Exact dimer ground states of a spin-(½, ½, 1, 1) chain with two dimers per cell

Each cell n ∈ ℤ has spins aₙ, bₙ, cₙ and dₙ of lengths ½, ½, 1 and 1 (ħ = 1), in that order. With Tₙ = aₙ + bₙ and Uₙ = cₙ + dₙ,

H = D + λV, D = Σₙ [0.5 Tₙ² + 0.5 Uₙ²], V = Σₙ [aₙ·Uₙ − bₙ₊₁·Uₙ].

Singlets on these dimers have energy 0. Bracket the range −λ₋ ≤ λ ≤ λ₊ in which no state is lower.

Bounds are rounded outwards (lower ones down, upper ones up). Percentages come from the printed bounds.

If C is a spin, or a sum of spins, outside a dimer of total spin T, and has length at most ℓ, then −r T²/2 ≤ C·T ≤ ℓ T²/2, with r = 1 for ℓ = ½ and ℓ + 1 otherwise, the triplet being the worst case. H ≥ 0 as long as each dimer's term in D pays for its terms in λV.

For λ > 0, the terms of V, grouped by dimer, obey aₙ·Uₙ − bₙ₊₁·Uₙ ≥ −(1 + 1/2) Uₙ²/2, so λ₊ ≥ 2/3. H is also the sum of the translates of

0.475 T₁² + 0.025 T₂² + 0.5 U₁² + λ[a₁·U₁ − b₂·U₁],

which on a₁…b₂ first turns negative at |λ| = 1.3690 for total spin 0, 1.0385 for 1, 1.0646 for 2 and 1.4471 for 3 (and no sooner for any other), so λ₊ ≥ 1.038.

Any state with ⟨λV⟩ < 0 wins once |λ| > ⟨D⟩/|⟨V⟩|. Trial states that gained little or nothing are left out. As a product state that repeats every cell, couple c₁ + d₁ (spin 2) with a₁ to total spin 3/2, pointing up, so that, for example, ⟨a₁·c₁⟩ = −3/4, ⟨cᶻ₁⟩ = 9/10 and ⟨aᶻ₁⟩ = −3/10; point b₁ up. Per cell this has ⟨D⟩ = 18/5 and ⟨V⟩ = −12/5, so λ₊ ≤ 3/2. The best state of a finite run, with singlets elsewhere, gives λ₊ ≤ 1.2055 on a₁…b₂ (total spin 1) and 1.1377 on a₁…b₃ (2). Matrix-product states of bond dimension χ give λ₊ ≤ 1.4532/1.3454 ≤ 1.0802 (χ = 4) and 1.4025/1.3068 ≤ 1.0733 (χ = 8). Sharing each term among its copies in a cluster, equally or optimally, gives these lower bounds on λ₊:

best cluster tried of each length | equal shares | optimized | short of 1.0733 by | time
a₁…b₂ | 0.985 | 1.038 | 3.3% | 0.04 s
a₁…c₂ | 0.985 | 1.038 | 3.3% | 0.06 s
a₁…d₂ | 0.893 | 1.059 | 1.3% | 0.2 s
a₁…a₃ | 0.893 | 1.059 | 1.3% | 0.7 s
a₁…b₃ | 1.014 | 1.062 | 1.1% | 3 s

So 1.062 ≤ λ₊ ≤ 1.0733. The lower bound comes from the row a₁…b₃, and the upper from the state with χ = 8, by separate certificates that are not printed.

For λ < 0, the terms of −V, grouped by dimer, obey bₙ₊₁·Uₙ − aₙ·Uₙ ≥ −(1 + 1/2) Uₙ²/2, so λ₋ ≥ 2/3. H is also the sum of the translates of

0.025 T₁² + 0.475 T₂² + 0.5 U₁² + λ[a₁·U₁ − b₂·U₁],

which on a₁…b₂ first turns negative at |λ| = 1.3690 for total spin 0, 1.0385 for 1, 1.0646 for 2 and 1.4471 for 3 (and no sooner for any other), so λ₋ ≥ 1.038.

As a product state that repeats every cell, couple c₁ + d₁ (spin 2) with b₂ to total spin 3/2, pointing up, so that, for example, ⟨c₁·b₂⟩ = −3/4, ⟨cᶻ₁⟩ = 9/10 and ⟨bᶻ₂⟩ = −3/10; point a₁ up. Per cell this has ⟨D⟩ = 18/5 and ⟨V⟩ = 12/5, so λ₋ ≤ 3/2. Finite runs give λ₋ ≤ 1.2055 on a₁…b₂ (total spin 1) and 1.1377 on a₁…b₃ (2). Matrix-product states give λ₋ ≤ 1.4532/1.3454 ≤ 1.0802 (χ = 4) and 1.4025/1.3068 ≤ 1.0733 (χ = 8). Clusters give these lower bounds on λ₋:

best cluster tried of each length | equal shares | optimized | short of 1.0733 by | time
a₁…b₂ | 0.985 | 1.038 | 3.3% | 0.03 s
a₁…c₂ | 0.985 | 1.038 | 3.3% | 0.05 s
c₁…b₃ | 0.893 | 1.059 | 1.3% | 0.2 s
b₁…b₃ | 0.893 | 1.059 | 1.3% | 0.6 s
a₁…b₃ | 1.014 | 1.062 | 1.1% | 3 s

So 1.062 ≤ λ₋ ≤ 1.0733. The lower bound comes from the row a₁…b₃, and the upper from the state with χ = 8, by separate certificates that are not printed.